Using the spin of an open shell in a 2-RDM bound: 7 electrons in 6 orbitals of the radical [CH2]C(O)OC with its C1–C2 bond stretched to 3.45 Å

The radical C₃H₇O₂ (SMILES [CH2]C(O)OC, with its heavy atoms numbered from the left), with its C1–C2 bond stretched from 1.47 to 3.45 Å. Bond lengths in Å: C2–O3 1.40. We keep 7 electrons in 6 localized ROHF/6-31G orbitals of the doublet, and freeze the other 34. Filled in the mean field: 1 = σ(C2–O3), 2 = sp(O3), 3 = σ(C1–C2). Half filled: 4 = p(C1). Empty: 5 = σ*(C1–C2), 6 = σ*(C2–O3).

H = Σ h_pq E_pq + ½ Σ (pq|rs)(E_pq E_rs − δ_qr E_ps), where E_pq = a_p†a_q + b_p†b_q, and a and b annihilate up and down electrons. Our bounds are for this finite model, defined by these rounded integrals, with h_pq = h_qp, (pq|rs) = (qp|rs) = (rs|pq) and all others zero. Repulsion integrals under 10 were replaced by their mean field. All energies are in millihartree.
h11 = −3599, h22 = −3333, h33 = −1963, h44 = −1525, h55 = −2028, h66 = −2387, h12 = −303, h13 = −65, h15 = −102, h16 = 285, h23 = 77, h25 = 81, h26 = 120, h34 = −3, h35 = 265, h36 = −64, h45 = −2, h46 = 1, h56 = 138
(11|11) = 795, (11|22) = 581, (11|33) = 283, (11|44) = 137, (11|55) = 337, (11|66) = 674, (22|22) = 882, (22|33) = 202, (22|44) = 120, (22|55) = 254, (22|66) = 511, (33|33) = 383, (33|44) = 328, (33|55) = 387, (33|66) = 305, (44|44) = 566, (44|55) = 329, (44|66) = 140, (55|55) = 411, (55|66) = 358, (66|66) = 647
(12|12) = 38, (13|13) = 11, (15|15) = 19, (16|16) = 172, (25|25) = 21, (26|26) = 35, (34|34) = 19, (35|35) = 178, (36|36) = 15, (45|45) = 17, (56|56) = 26
(11|12) = 43, (11|13) = 14, (11|15) = 43, (11|16) = −80, (11|23) = −25, (11|25) = −23, (11|26) = −56, (11|35) = −136, (11|36) = 23, (11|56) = −52, (22|12) = 28, (22|15) = 50, (22|16) = −166, (22|25) = −90, (22|35) = −74, (22|36) = 17, (22|56) = −46, (33|13) = 10, (33|15) = −23, (33|16) = 49, (33|25) = 26, (33|26) = −16, (44|13) = −12, (44|15) = −19, (44|23) = 18, (44|25) = 25, (44|35) = 154, (44|56) = 11, (55|13) = 12, (55|15) = −19, (55|16) = 45, (55|25) = 21, (55|26) = −18, (55|35) = −24, (66|12) = 24, (66|13) = 14, (66|15) = 28, (66|16) = −11, (66|23) = −24, (66|25) = −16, (66|26) = −44, (66|35) = −155, (66|56) = −26
(12|16) = −24, (12|26) = −30, (13|15) = −10, (13|16) = 16, (13|35) = −23, (13|56) = −10, (15|16) = −33, (15|25) = −10, (16|25) = 30, (16|35) = −41, (16|56) = 24, (23|35) = 24, (26|35) = 13, (34|45) = 17, (36|56) = −18

How cheaply can we narrow the window on the energy E of the lowest doublet, and how much comes from its spin alone? The variational 2-RDM (two-electron reduced density matrix) lower bound, or bootstrap, is a semidefinite program. Its unknowns are the one- and two-body moments (expectation values), and it minimizes ⟨H⟩ under conditions that the true state meets. The moments that it finds, the minimizer, need not be those of any state. They can be taken real, and averaged over spin rotations. For an open shell, averaging over rotations makes the program smaller but the bound weaker. We start with the sum rules ⟨N⟩ = 7, ⟨E_pq N⟩ = 7⟨E_pq⟩ and ⟨S²⟩ = ¾, and with ⟨O†O⟩ ≥ 0 for every O that removes two electrons (the P condition), adds two (Q) or moves one (G). Our plan from the start is to take the state with Sz = S in place of the average over rotations. In the first step we compare that with some cheap conditions, and then we set a target for the gap. At each later step we try further conditions, going on to larger ones, up to a limit, if none gains much. We shortlist them by their results, and from that list keep the cheapest that meets the target, or else the cheapest that gains at least two thirds as much as the best.

For orbital 1, say, α1 = a1†a1, β1 = b1†b1, α1′ = 1 − α1, n1 = E11, m1 = 2 − n1, q1 = n1 − 1, S1 is its spin, and z1, s1 and d1 project on zero, single and double occupation. A configuration lists the number of electrons in each orbital. The upper bound comes from a trial state, here the lowest doublet eigenvector, at −12060.715. Its main configurations, with their weights rounded down, are 222100 68.2%, 220120 18.4%, 221110 11.4%, 022102 0.47%, 211120 0.28%, 121120 0.17%. Numbers are computed in floating point unless they are called proved. Proved bounds are rounded outwards. Unproved energies and gains can be off by 1 in their last digit, as we round them so that they add up. Working uses the printed numbers, an expectation value given without working uses the unrounded moments, and a 0 may be a small number rounded.

Step 1. P, Q and G give −12065.634, which leaves a gap of 4.919. We show a few of the moments, rounded, in units of 10⁻⁴. We mostly pick ones that differ a lot from the trial state's, or that a test below depends on.
moment | meaning | trial state | minimizer
d6 | σ*(C2–O3) doubly occupied | 78 | 88
q4n5 | excess electrons in p(C1) times electrons in σ*(C1–C2) | −1 | 54
S3·S4 | spin correlation of σ(C1–C2) and p(C1) | −432 | 10
S4·S5 | spin correlation of p(C1) and σ*(C1–C2) | −715 | −156
S4·S6 | spin correlation of p(C1) and σ*(C2–O3) | −6 | −79
E53² | a pair from σ(C1–C2) to σ*(C1–C2) | −7154 | −8067
E54² | a pair from p(C1) to σ*(C1–C2) | 0 | −22
Against the trial state, the minimizer changes the terms of H that move no electrons by +11.98. Among the others, it saves most on moving a pair from σ(C1–C2) to σ*(C1–C2) (−16.24).

In this step we search separately for inequalities that involve the total spin, and reserve up to two numbered tests for them, even if other kinds of test promise more. To find the other numbered tests, we scan thousands of simple inequalities and equations at the minimizer, and pick a few that it breaks, favouring short ones with a large estimated gain.

(1) While σ*(C2–O3) holds one electron, the other orbitals have spin 0 or 1, to make ½ in all. Then S6·S = ½(S² + S6² − (S − S6)²) is ¾ or −¼. So S6·S ≥ −¼ s6.
⟨S6·S⟩ = ⟨¾ s6 + S1·S6 + S2·S6 + S3·S6 + S4·S6 + S5·S6⟩ = ¾(30) + (−13) + (−2) + 0 + (−79) + (−15) = −86.5
⟨¼ s6 + S6·S⟩ = ¼(30) + (−86.5) = −79, which is impossible. The trial state gives 5.2.

Erdahl's T2 condition is ⟨O†O + OO†⟩ ≥ 0 for any sum O of products of a creator followed by two annihilators. The three-body terms cancel.
(2) This tests the amplitude for moving an electron from σ(C1–C2) to σ*(C1–C2) with the T2 operators u = a4†a3a5, v = b4†a3b3 and w = b4†a5b5, writing (u,v) for ⟨u†v + vu†⟩.
(u,u) = ⟨α3α4′α5 + α3′α4α5′⟩ = ⟨¼ m3 + ¼ n5 + ¼ m3q4 − ¼ m3n5 − ¼ q4n5 − ⅓ S3·S4 + ⅓ S3·S5 − ⅓ S4·S5⟩ = ¼(4628) + ¼(4727) + ¼(60) − ¼(9047) − ¼(54) − ⅓(10) + ⅓(23) − ⅓(−156) ≈ 135
(v,v) = ⟨α3β3β4′ + α3′β3′β4⟩ = ⟨½ − ½ m3 − ½ q4 + z3 + ½ m3q4⟩ = 5000 − ½(4628) − ½(−18) + 2175 + ½(60) = 4900
(w,w) = ⟨β4′α5β5 + β4α5′β5′⟩ = ⟨½ + ½ q4 − ½ n5 + d5 − ½ q4n5⟩ = 5000 + ½(−18) − ½(4727) + 2237 − ½(54) = 4837.5
(u,v) = ⟨a5†b4†b3a4⟩ = ⟨⅙ E53 + ⅙ E53q4 + ⅓ E43E54⟩ = ⅙(−244) + ⅙(−16) + ⅓(−4233) ≈ −1454
(u,w) = ⟨−a4†b5†b4a3⟩ = ⟨−⅙ E53 − ⅙ E53q4 − ⅓ E43E54⟩ = −⅙(−244) − ⅙(−16) − ⅓(−4233) ≈ 1454
(v,w) = ⟨a5†b5†b3a3⟩ = ⟨½ E53²⟩ = ½(−8067) = −4033.5
For O = 5u + v − w, (O,O) = 25(135) + 4900 + 4837.5 + 10(−1454) − 10(1454) − 2(−4033.5) = −7900.5, which is impossible. The trial state gives 703.

(3) An orbital that is empty or doubly occupied acts as a spin ½ (Anderson's pseudospin), which adding a pair flips. W = ¼[(n4 − 1)(n5 − 1) − (E45² + E54²)] is a product of the pseudospins of p(C1) and σ*(C1–C2). It is ¼ or −¾ if neither is singly occupied, and otherwise 0. So W ≤ ¼(1 − s4).
⟨¼(1 − s4) − W⟩ = ⟨¼ + ¼ q4 − ¼ s4 − ¼ q4n5 + ½ E54²⟩ = 2500 + ¼(−18) − ¼(9976) − ¼(54) + ½(−22) = −23, which is impossible. The trial state gives 0.5.

T1 is like T2, but for products of three annihilators. T2′ extends T2 by letting each of its two squares add its own single annihilators, on any of the same orbitals, to O. Braces limit O to some orbitals. Three sets in braces give the orbitals for each of O's three factors. We can ask that a few orbitals have a positive reduced density matrix, with only the electron numbers and spins that the other orbitals can complete. Its higher moments are new unknowns, shared with any other condition on those orbitals.
A condition's cost is its number of Lagrange multipliers: one for an equation or inequality, and r(r + 1)/2 for each spin block with r rows, which makes 2034 for P, Q and G. Its least eigenvalue is that of its matrix at the current minimizer, in the moments' units, with a row for each distinct product of operators. Its gain is the rise in the bound when we add it and solve again. A density matrix has a row for each allowed state. Higher moments are chosen to make the least eigenvalue as large as possible, even where kept conditions share them.
Instead of averaging over rotations, we can take the member |ψ⟩ of the multiplet with Sz = S. Its up and down moments are then separate unknowns, the sum rules say that N↑ − 4, N↓ − 3 and S₊ = Σ a_p†b_p annihilate it, and each block has one change in Sz instead of one spin.
To search for good orbitals for a type of condition, we estimate the gains of many choices, solve with up to three of the most promising, and list the best. Other candidates may just take the orbitals of a numbered test. In all we solve with 16 conditions, and list 9.
condition | cost | least eigenvalue | gain
(1) alone | 1 | – | 0.018
(1) for every choice of orbitals | 6 | – | 0.018
T2 on {4}†{3,5}{3,5} | 11 | −493 | 2.781
density matrix of {4,5} | 15 | −12 | 0.056
T2′ on {3,4}†{3,4}{4,5} | 231 | −541 | 2.427
T2 on {3,4,5} | 423 | −781 | 3.166
T2′ on {3,4,5} | 606 | −824 | 3.200
T1 on {1,3,4,5,6} | 875 | −508 | 3.524
P, Q and G for Sz = S | 5772 | – | 3.727
Taking Sz = S gains most in this table, but we put a low cap on the others' cost. Adding all of T1 instead would gain 4.176 at a cost of 2695. As planned, we take Sz = S from now on, and the gap falls to 1.192. We set a target of 0.2.

Step 2. The unit is now 10⁻⁵.
moment | meaning | trial state | minimizer
n5 | electrons in σ*(C1–C2) | 50277 | 50074
α4 − β4 | spin density of p(C1) | 84598 | 84469
α5 − β5 | spin density of σ*(C1–C2) | 5819 | 5878
S3·S6 | spin correlation of σ(C1–C2) and σ*(C2–O3) | 2 | 62
E51E63 | electrons from σ(C2–O3) to σ*(C1–C2) and from σ(C1–C2) to σ*(C2–O3) | −720 | 724

The negative eigenvalues of the whole T1 matrix, over spin orbitals, add up to −3301 in those units, with most weight on products of the orbitals 156 (13%), 356 (13%), 136 (11%) and 135 (8%). Those of T2 add up to −14208, led by 5†16 (6%), 6†56 (5%), 3†16 (5%) and 6†36 (4%).

(4) This tests the amplitude for moving two electrons from σ(C1–C2) and σ*(C1–C2) to σ(C2–O3) and σ*(C2–O3) with the T1 operators u = b3b4b5 and v = b1b4b6.
(u,u) = ⟨β3β4β5 + β3′β4′β5′⟩ = ⟨β3′ − β3′β4 − β3′β5 + β4β5⟩ = 29337 − 7652 − 21705 + 48 = 28
(v,v) = ⟨β1β4β6 + β1′β4′β6′⟩ = ⟨β1′ − β1′β4 − β1′β6 + β4β6⟩ = 1155 − 145 − 925 + 53 = 138
(u,v) = ⟨b1†b6†b5b3⟩ = 94
For O = 2u − v, (O,O) = 4(28) + 138 − 4(94) = −126, which is impossible. The trial state gives 68. Mixing in 126/194 ≈ 65% of the trial state would repair it, so alone it can close at most that much of the gap.

(5) In a doublet, the spins of σ(C1–C2) and p(C1) are correlated equally along every axis, since 3 S3z S4z − S3·S4 has spin 2, which can't couple ½ to ½.
⟨3 S3z S4z − S3·S4⟩ = ⟨−½ α3′α4 + ½ β3′α4 + ½ α3′β4 + a3†b4†b3a4 − ½ β3′β4⟩ = −½(19929) + ½(21710) + ½(23) + 2886 − ½(7652) = −38, which is impossible.

Spin-resolved P, Q and G count only the part of O|ψ⟩ whose spin equals its Sz = M ≥ 0. With O′ = [S₊, O] and O″ = [S₊, O′], its squared norm is ⟨O†O⟩ − ⟨O′†O′⟩/(2M + 2) + ⟨O″†O″⟩/(2(2M + 2)(2M + 3)). The quadrupole sum rules say that all two-body operators of spin 2 have zero expectation in a doublet.
We solve with 18 conditions, and list 12.
condition | cost | least eigenvalue | gain
(4) alone | 1 | – | 0.009
T1 on {3,5,6} | 92 | −104 | 0.020
quadrupole sum rules | 120 | – | 0.066
T2 on {6}†{6}{1,2,3,5,6} | 202 | −146 | 0.028
density matrix of {1,5,6} | 218 | – | 0.126
T1 on {1,3,5,6} | 620 | −241 | 0.199
T2′ on {5,6}†{6}{1,3,5} | 744 | −188 | 0.059
spin-resolved Q | 786 | −63 | 0.019
spin-resolved P | 786 | −43 | 0.009
T2′ on {3,5,6}†{6}{1,3,5,6} | 1572 | −227 | 0.117
T1 on {5,6}{1,2,3,5}{1,2,3,6} | 1812 | −266 | 0.496
spin-resolved G | 3294 | −139 | 0.099
We keep T1 on {5,6}{1,2,3,5}{1,2,3,6}, and the gap falls to 0.696.

Step 3. The unit is now 10⁻⁴.
moment | meaning | trial state | minimizer
s4 | p(C1) singly occupied | 9999 | 9991
m1n5 | holes in σ(C2–O3) times electrons in σ*(C1–C2) | 165 | 136
α3 − β3 | spin density of σ(C1–C2) | 938 | 935
α5 − β5 | spin density of σ*(C1–C2) | 582 | 583
E61E53 | electrons from σ(C2–O3) to σ*(C2–O3) and from σ(C1–C2) to σ*(C1–C2) | 437 | 516

The negative eigenvalues of T1 add up to −104, led by 135 (8%), 156 (8%), 356 (7%) and 136 (6%). Those of T2 add up to −474, led by 3†16 (3%), 3†35 (3%), 1†16 (3%) and 5†16 (3%).

(6) In a doublet, the spins of σ(C1–C2) and σ*(C1–C2) are correlated equally along every axis, since 3 S3z S5z − S3·S5 has spin 2, which can't couple ½ to ½.
⟨3 S3z S5z − S3·S5⟩ = ⟨−½ α3′α5 + ½ β3′α5 + ½ α3′β5 + a3†b5†b3a5 − ½ β3′β5⟩ = −½(1994) + ½(2630) + ½(1879) + (−174) − ½(2172) = −2.5, which is impossible.

We solve with 17 conditions, and list 11.
condition | cost | least eigenvalue | gain
T1 on {3,4,5} | 92 | −1.4 | 0.011
quadrupole sum rules | 120 | – | 0.027
density matrix of {1,4,5} | 218 | – | 0.003
T1 on {1,3,5,6} | 620 | −3.5 | 0.019
spin-resolved Q | 786 | −5.0 | 0.015
spin-resolved P | 786 | −1.8 | 0.002
T2′ on {1,4,5} | 1896 | −2.3 | 0.002
T1 on {1,4,5}{3,5,6}{3,4,5,6} | 2002 | −6.1 | 0.037
T1 on {1,2,3,5,6} | 2660 | −6.9 | 0.186
spin-resolved G | 3294 | −15 | 0.038
T2 on {1,3,5}†{1,6}{2,3,5,6} | 4884 | −3.2 | 0.049
The last addition has cut the gain of T1 on {1,3,5,6} from 0.199 to 0.019. We keep T1 on {1,2,3,5,6}, and the gap falls to 0.510.

Step 4.
moment | meaning | trial state | minimizer
s4 | p(C1) singly occupied | 9999 | 9991
α4 − β4 | spin density of p(C1) | 8460 | 8457
α5 − β5 | spin density of σ*(C1–C2) | 582 | 584
E53q4 | an electron from σ(C1–C2) to σ*(C1–C2), times excess electrons in p(C1) | 0 | −5
E61E53 | electrons from σ(C2–O3) to σ*(C2–O3) and from σ(C1–C2) to σ*(C1–C2) | 437 | 490
Against the trial state, the minimizer changes the terms of H that move no electrons by +0.67. Among the others, it saves most on moving two electrons from σ(C2–O3) and σ(C1–C2) to σ*(C1–C2) and σ*(C2–O3) (−0.44), then an electron from σ(C1–C2) to σ*(C1–C2) (−0.28), then a pair from sp(O3) to σ*(C2–O3) (−0.22).

The negative eigenvalues of T1 add up to −83, led by 446 (10%), 135 (10%), 146 (8%) and 345 (7%). Those of T2 add up to −382, led by 6†16 (4%), 6†35 (3%), 6†56 (3%) and 1†16 (3%).

(7) This tests the amplitude for moving an electron from σ(C1–C2) to σ*(C1–C2) with the T1 operators u = b3a4b4, v = a4b4b5 and w = a3b3b5.
(u,u) = ⟨β3α4β4 + β3′α4′β4′⟩ = ⟨β3′ − β3′α4 − β3′β4 + α4β4⟩ = 2934 − 2177 − 758 + 3 = 2
(v,v) = ⟨α4β4β5 + α4′β4′β5′⟩ = ⟨1 − α4 − β4 − β5 + α4β4 + α4β5 + β4β5⟩ = 10000 − 9227 − 770 − 2217 + 3 + 2213 + 1 = 3
(w,w) = ⟨α3β3β5 + α3′β3′β5′⟩ = ⟨β5 + α3′β3′ − α3′β5 − β3′β5⟩ = 2217 + 1857 − 1880 − 2174 = 20
(u,v) = ⟨−b5†b3 + b5†b3α4 + b5†b3β4⟩ = −(−1865) + (−1871) + 2 = −4
(u,w) = ⟨−a3†b5†b4a4⟩ = 1
(v,w) = ⟨a4†b4†b3a3⟩ = 0
For O = 12u + 10v − w, (O,O) = 144(2) + 100(3) + 20 + 240(−4) − 24(1) − 20(0) = −376, which is impossible. The trial state gives 22.9.

(8) In a doublet, the spins of p(C1) and σ*(C1–C2) are correlated equally along every axis, since S4·S5 − 3 S4z S5z has spin 2, which can't couple ½ to ½.
⟨S4·S5 − 3 S4z S5z⟩ = ⟨−½ α4α5 + ½ β4α5 + ½ α4β5 − a4†b5†b4a5 − ½ β4β5⟩ = −½(2028.6) + ½(767.5) + ½(2212.6) − 476.3 − ½(1.2) = −1.15, which is impossible.

We solve with 16 conditions, and list 12. From a long list like this one we also drop some at random, but never the best of all.
condition | cost | least eigenvalue | gain
(7) for every choice of orbitals | 120 | – | 0.005
quadrupole sum rules | 120 | – | 0.054
density matrix of {3,4,5} | 218 | – | 0.012
spin-resolved Q | 786 | −4.0 | 0.019
spin-resolved P | 786 | −1.9 | 0.000
spin-resolved G | 3294 | −15 | 0.029
T1 on {4,6}{3,4,5,6}{1,2,3,5,6} | 3402 | −7.7 | 0.048
T2 on {1,2,3,4,5,6}†{4,5}{3,4,5} | 4764 | −3.4 | 0.003
all of T1 | 8610 | −8.7 | 0.085
T2 on {1,4,6}†{1,4,5,6}{3,4,5,6} | 10830 | −5.8 | 0.003
T2 on {1,3,4,5,6}†{1,4,5,6}{1,3,4,5,6} | 31620 | −7.6 | 0.042
T2 on {1,2,3,5,6}†{2,3,5,6}{1,2,3,5,6} | 31620 | −5.6 | 0.263
The last addition has raised the gain of the quadrupole sum rules from 0.027 to 0.054. We keep T2 on {1,2,3,5,6}†{2,3,5,6}{1,2,3,5,6}, and the gap falls to 0.247.

Step 5. The unit is now 10⁻⁵.
moment | meaning | trial state | minimizer
s4 | p(C1) singly occupied | 99992 | 99919
α4 − β4 | spin density of p(C1) | 84598 | 84511
α5 − β5 | spin density of σ*(C1–C2) | 5819 | 5873
E53q4 | an electron from σ(C1–C2) to σ*(C1–C2), times excess electrons in p(C1) | −2 | −59
E61E53 | electrons from σ(C2–O3) to σ*(C2–O3) and from σ(C1–C2) to σ*(C1–C2) | 4369 | 4819

The negative eigenvalues of T1 add up to −822, led by 146 (10%), 345 (8%), 135 (8%) and 136 (7%). Those of T2 add up to −2701, led by 4†16 (5%), 5†16 (3%), 6†46 (3%) and 6†35 (3%).

(9) This tests the amplitude for moving an electron from σ(C1–C2) to σ*(C1–C2) with the T1 operators u = b3a4b4, v = a4b4b5 and w = b2b4a6.
(u,u) = ⟨β3α4β4 + β3′α4′β4′⟩ = ⟨β3′ − β3′α4 − β3′β4 + α4β4⟩ = 18
(v,v) = ⟨α4β4β5 + α4′β4′β5′⟩ = ⟨1 − α4 − β4 − β5 + α4β4 + α4β5 + β4β5⟩ = 20
(w,w) = ⟨β2β4α6 + β2′β4′α6′⟩ = ⟨β2′ − β2′β4 − β2′α6 + β4α6⟩ = 324
(u,v) = ⟨−b5†b3 + b5†b3α4 + b5†b3β4⟩ = −38
(u,w) = ⟨−a6†b2†b3a4⟩ = −4
(v,w) = ⟨−a4†b5†b2a6⟩ = −37
For O = 12u + 12v + w, (O,O) = 144(18) + 144(20) + 324 + 288(−38) + 24(−4) + 24(−37) = −6132, which is impossible. The trial state gives 249.

We solve with 10 conditions, and list 9.
condition | cost | least eigenvalue | gain
(9) alone | 1 | – | 0.009
quadrupole sum rules | 120 | – | 0.025
T1 on {4}{4,6}{2,3,5} | 168 | −22 | 0.020
density matrix of {3,4,5} | 218 | – | 0.027
spin-resolved P | 786 | −24 | 0.000
spin-resolved Q | 786 | −28 | 0.004
spin-resolved G | 3294 | −59 | 0.008
T2′ on {1,3,4,5,6}†{1,2,4}{3,4,5} | 20546 | −50 | 0.007
T2 on {1,3,4,5,6}†{4,5,6}{1,3,4,5} | 23240 | −59 | 0.004
The last addition has raised the gain of the density matrix of {3,4,5} from 0.012 to 0.027. We keep the quadrupole sum rules, and the gap falls to 0.222.

Step 6.
moment | meaning | trial state | minimizer
s4 | p(C1) singly occupied | 99992 | 99922
α4 − β4 | spin density of p(C1) | 84598 | 84507
α5 − β5 | spin density of σ*(C1–C2) | 5819 | 5875
E53q4 | an electron from σ(C1–C2) to σ*(C1–C2), times excess electrons in p(C1) | −2 | −57
E61E53 | electrons from σ(C2–O3) to σ*(C2–O3) and from σ(C1–C2) to σ*(C1–C2) | 4369 | 4766

The negative eigenvalues of T1 add up to −707, led by 146 (9%), 135 (9%), 156 (7%) and 356 (7%). Those of T2 add up to −2135, led by 6†35 (5%), 4†16 (3%), 4†35 (3%) and 6†44 (3%).

(10) This tests the amplitude for moving an electron from σ(C1–C2) to σ*(C1–C2) with the T1 operators u = b3a4b4, v = a4b4b5 and w = a4b4b6.
(u,u) = ⟨β3α4β4 + β3′α4′β4′⟩ = ⟨β3′ − β3′α4 − β3′β4 + α4β4⟩ = 15
(v,v) = ⟨α4β4β5 + α4′β4′β5′⟩ = ⟨1 − α4 − β4 − β5 + α4β4 + α4β5 + β4β5⟩ = 22
(w,w) = ⟨α4β4β6 + α4′β4′β6′⟩ = ⟨1 − α4 − β4 − β6 + α4β4 + α4β6 + β4β6⟩ = 46
(u,v) = ⟨−b5†b3 + b5†b3α4 + b5†b3β4⟩ = −38
(u,w) = ⟨−b6†b3 + b6†b3α4 + b6†b3β4⟩ = 14
(v,w) = ⟨−b6†b5 + b6†b5α4 + b6†b5β4⟩ = −2
For O = 6u + 5v − w, (O,O) = 36(15) + 25(22) + 46 + 60(−38) − 12(14) − 10(−2) = −1292, which is impossible. The trial state gives 17.7.

We solve with 10 conditions, and list 8.
condition | cost | least eigenvalue | gain
(10) alone | 1 | – | 0.014
density matrix of {3,4,5} | 218 | – | 0.027
T1 on {3,4,5,6} | 620 | −28 | 0.029
spin-resolved Q | 786 | −16 | 0.002
spin-resolved P | 786 | −13 | 0.001
spin-resolved G | 3294 | −20 | 0.009
all of T1 | 8610 | −74 | 0.079
T2′ on {1,4,5,6}†{1,4,5}{1,3,4,6} | 17334 | −63 | 0.005
We keep the density matrix of {3,4,5}, and the gap falls to 0.195.

That meets the target. All three spin-resolved conditions and the quadrupole sum rules, in place of our additions, would leave 0.966. Leaving out each addition in turn would lose 0.000, 0.018, 0.249, 0.025 and 0.027. So T1 on {5,6}{1,2,3,5}{1,2,3,6}, the costliest that the target can spare, could now be dropped, which would save 1812 and leave a gap of 0.195. For comparison, P, Q and G for Sz = S would leave 0.425 with all of T1 at a cost of 8610, or 0.016 with all of T2′ at a cost of 109632.

For the conditions that we kept, the Lagrange multipliers write H as a constant plus terms with nonnegative expectation values (a sum-of-squares certificate, too long to print). Rounding them and the trial state, checking in exact arithmetic and rounding the result outwards proves −12060.911 ≤ E ≤ −12060.715.
Evaluating the certificate in the trial state shows where the remaining gap is, rounded so as to add up: 0.002 in P, 0.024 in Q, 0.087 in G, 0.011 in T1 on {1,2,3,5,6}, 0.068 in T2 on {1,2,3,5,6}†{2,3,5,6}{1,2,3,5,6} and 0.003 in the density matrix of {3,4,5}. The other conditions have under 0.001 each.